Tsirelson's bound for a Bell operator with 4 + 4 observables

Hermitian operators Aᵢ on one system and Bⱼ on another all square to 1. Let E₀ be the least mean of H over all such operators and all states. Does the bound for numbers ±1 still hold?
  (a) H = A₁(2B₁ + 2B₂ + B₃ + 3B₄) + A₂(3B₁ − B₂ + B₃ − B₄) + A₃(B₁ − 3B₃) + A₄(3B₃ + 3B₄)
  (b) H = A₁(B₁ + B₂ + B₃ + B₄) + A₂(B₁ − B₂ − B₃ − B₄) + A₃(B₁ − B₃) + A₄(B₃ − B₄)
  (c) H = A₁(3B₁ + 2B₂ + B₃ + B₄) + A₂(3B₁ − B₂ + 3B₃ + 3B₄) + A₃(2B₁ − 2B₃) + A₄(2B₃ − 2B₄)
  (d) H = A₁(B₁ + B₂ + 2B₃ + B₄) + A₂(B₁ − B₂ − B₃ + B₄) + A₃(2B₁ + B₃) + A₄(B₃ − 2B₄)

Bounds are rounded outwards (lower ones down, upper ones up). Percentages come from the rounded numbers as printed.

(a) Write H = Σ AᵢCᵢ. With numbers ±1, the best A's give −Σ|Cᵢ|, and B₁ = 1 loses nothing. The signs of the B's give Σ|Cᵢ| = 18 for ++++, 8 for +++−, 10 for ++−+, 12 for ++−−, 16 for +−++, 10 for +−+−, 8 for +−−+, 18 for +−−−. So classically H ≥ −18.

For operators, with braces for anticommutators,
  C₁² = 18 + 4{B₁, B₂} + 2{B₁, B₃} + 6{B₁, B₄} + 2{B₂, B₃} + 6{B₂, B₄} + 3{B₃, B₄}
  C₂² = 12 − 3{B₁, B₂} + 3{B₁, B₃} − 3{B₁, B₄} − {B₂, B₃} + {B₂, B₄} − {B₃, B₄}
  C₃² = 10 − 3{B₁, B₃}
  C₄² = 18 + 9{B₃, B₄}
Weights are chosen roughly in proportion to 1/√⟨Cᵢ²⟩ at a numerical minimum of ⟨H⟩. The anticommutators cancel or fit into squares: W = C₁² + 2C₂² + 2C₃² + C₄² = 80 − 2{B₁, B₂} + 2{B₁, B₃} + 8{B₂, B₄} + 10{B₃, B₄} = 117 − [(B₁ + 2B₂ − 2B₃)² + 4(B₂ + B₃ − 2B₄)² + 2(B₃ − B₄)²] ≤ 117. As ⟨AᵢCᵢ⟩² ≤ ⟨Cᵢ²⟩, Cauchy–Schwarz gives ⟨H⟩² ≤ (1 + 1/2 + 1/2 + 1)·117 = 351, and E₀ ≥ −3√39 ≥ −18.7350.

In a singlet, spin components along unit vectors a and b have the mean product −a·b, so an Aᵢ along Cᵢ gives minus its length. With Pauli matrices Z and X, take B₁ = Z, B₂ = X, B₃ = X, B₄ = X. Then
  C₁ = 2Z + 6X, of length 2√10
  C₂ = 3Z − X, of length √10
  C₃ = Z − 3X, of length √10
  C₄ = 6X, of length 6
and ⟨H⟩ = −6 − 4√10 ≤ −18.6491, which breaks the classical bound.

Hence −18.7350 ≤ E₀ ≤ −18.6491, a gap of 13% of the trial state's violation of the classical bound (18.6491 − 18 = 0.6491).

(b) The signs of the B's give Σ|Cᵢ| = 6 for ++++, 4 for +++−, 6 for ++−+, 4 for ++−−, 2 for +−++, 4 for +−+−, 6 for +−−+, 8 for +−−−. So classically H ≥ −8.

For operators,
  C₁² = 4 + {B₁, B₂} + {B₁, B₃} + {B₁, B₄} + {B₂, B₃} + {B₂, B₄} + {B₃, B₄}
  C₂² = 4 − {B₁, B₂} − {B₁, B₃} − {B₁, B₄} + {B₂, B₃} + {B₂, B₄} + {B₃, B₄}
  C₃² = 2 − {B₁, B₃}
  C₄² = 2 − {B₃, B₄}
Then W = 3C₁² + 2C₂² + 3C₃² + 6C₄² = 38 + {B₁, B₂} − 2{B₁, B₃} + {B₁, B₄} + 5{B₂, B₃} + 5{B₂, B₄} − {B₃, B₄} = 58 − [(1/2)(2B₁ − B₂ + 2B₃ − B₄)² + 2(−2B₂ + B₃ + B₄)² + (3/2)(B₂ − B₄)²] ≤ 58. So ⟨H⟩² ≤ (1/3 + 1/2 + 1/3 + 1/6)·58 = 232/3, and E₀ ≥ −8.7940.

Take B₁ = Z, B₂ = −(5/13)Z − (12/13)X, B₃ = −(12/13)Z − (5/13)X, B₄ = −X. Then
  C₁ = −(4/13)Z − (30/13)X, of length 2√229/13
  C₂ = (30/13)Z + (30/13)X, of length 30√2/13
  C₃ = (25/13)Z + (5/13)X, of length 5√26/13
  C₄ = −(12/13)Z + (8/13)X, of length 4√13/13
and ⟨H⟩ ≤ −8.6622, which breaks the classical bound.

Hence −8.7940 ≤ E₀ ≤ −8.6622, a gap of 20% of the trial state's violation of the classical bound (8.6622 − 8 = 0.6622).

(c) The signs of the B's give Σ|Cᵢ| = 15 for ++++, 11 for +++−, 15 for ++−+, 11 for ++−−, 13 for +−++, 9 for +−+−, 13 for +−−+, 7 for +−−−. So classically H ≥ −15.

For operators,
  C₁² = 15 + 6{B₁, B₂} + 3{B₁, B₃} + 3{B₁, B₄} + 2{B₂, B₃} + 2{B₂, B₄} + {B₃, B₄}
  C₂² = 28 − 3{B₁, B₂} + 9{B₁, B₃} + 9{B₁, B₄} − 3{B₂, B₃} − 3{B₂, B₄} + 9{B₃, B₄}
  C₃² = 8 − 4{B₁, B₃}
  C₄² = 8 − 4{B₃, B₄}
Then W = 2C₁² + 2C₂² + 5C₃² + 5C₄² = 166 + 6{B₁, B₂} + 4{B₁, B₃} + 24{B₁, B₄} − 2{B₂, B₃} − 2{B₂, B₄} = 227 − [(1/3)(−4B₁ + 2B₂ + 3B₃)² + (1/15)(−10B₁ + 5B₂ + 6B₄)² + (1/21)(21B₁ − 20B₄)² + (58/105)B₄²] ≤ 227. So ⟨H⟩² ≤ (1/2 + 1/2 + 1/5 + 1/5)·227 = 1589/5, and E₀ ≥ −17.8270.

Take B₁ = Z, B₂ = (4/5)Z + (3/5)X, B₃ = −X, B₄ = Z. Then
  C₁ = (28/5)Z + (1/5)X, of length √785/5
  C₂ = (26/5)Z − (18/5)X, of length 2√10
  C₃ = 2Z + 2X, of length 2√2
  C₄ = −2Z − 2X, of length 2√2
and ⟨H⟩ ≤ −17.5849, which breaks the classical bound.

Hence −17.8270 ≤ E₀ ≤ −17.5849, a gap of 9.4% of the trial state's violation of the classical bound (17.5849 − 15 = 2.5849).

(d) The signs of the B's give Σ|Cᵢ| = 9 for ++++, 11 for +++−, 7 for ++−+, 3 for ++−−, 9 for +−++, 7 for +−+−, 9 for +−−+, 7 for +−−−. So classically H ≥ −11.

For operators,
  C₁² = 7 + {B₁, B₂} + 2{B₁, B₃} + {B₁, B₄} + 2{B₂, B₃} + {B₂, B₄} + 2{B₃, B₄}
  C₂² = 4 − {B₁, B₂} − {B₁, B₃} + {B₁, B₄} + {B₂, B₃} − {B₂, B₄} − {B₃, B₄}
  C₃² = 5 + 2{B₁, B₃}
  C₄² = 5 − 2{B₃, B₄}
Then W = 3C₁² + 4C₂² + 4C₃² + 4C₄² = 77 − {B₁, B₂} + 10{B₁, B₃} + 7{B₁, B₄} + 10{B₂, B₃} − {B₂, B₄} − 6{B₃, B₄} = 121 − [(1/6)(−7B₁ + B₂ + 6B₃ + 6B₄)² + (1/30)(5B₁ + 13B₂ − 18B₃)² + (16/5)(B₂ − B₃)²] ≤ 121. So ⟨H⟩² ≤ (1/3 + 1/4 + 1/4 + 1/4)·121 = 1573/12, and E₀ ≥ −11√39/6 ≥ −11.4492.

Take B₁ = Z, B₂ = (1/2)Z + (√3/2)X, B₃ = (1/2)Z + (√3/2)X, B₄ = (1/2)Z − (√3/2)X. Then
  C₁ = 3Z + √3 X, of length 2√3
  C₂ = (1/2)Z − (3√3/2)X, of length √7
  C₃ = (5/2)Z + (√3/2)X, of length √7
  C₄ = −(1/2)Z + (3√3/2)X, of length √7
and ⟨H⟩ = −2√3 − 3√7 ≤ −11.4013, which breaks the classical bound.

Hence −11.4492 ≤ E₀ ≤ −11.4013, a gap of 12% of the trial state's violation of the classical bound (11.4013 − 11 = 0.4013).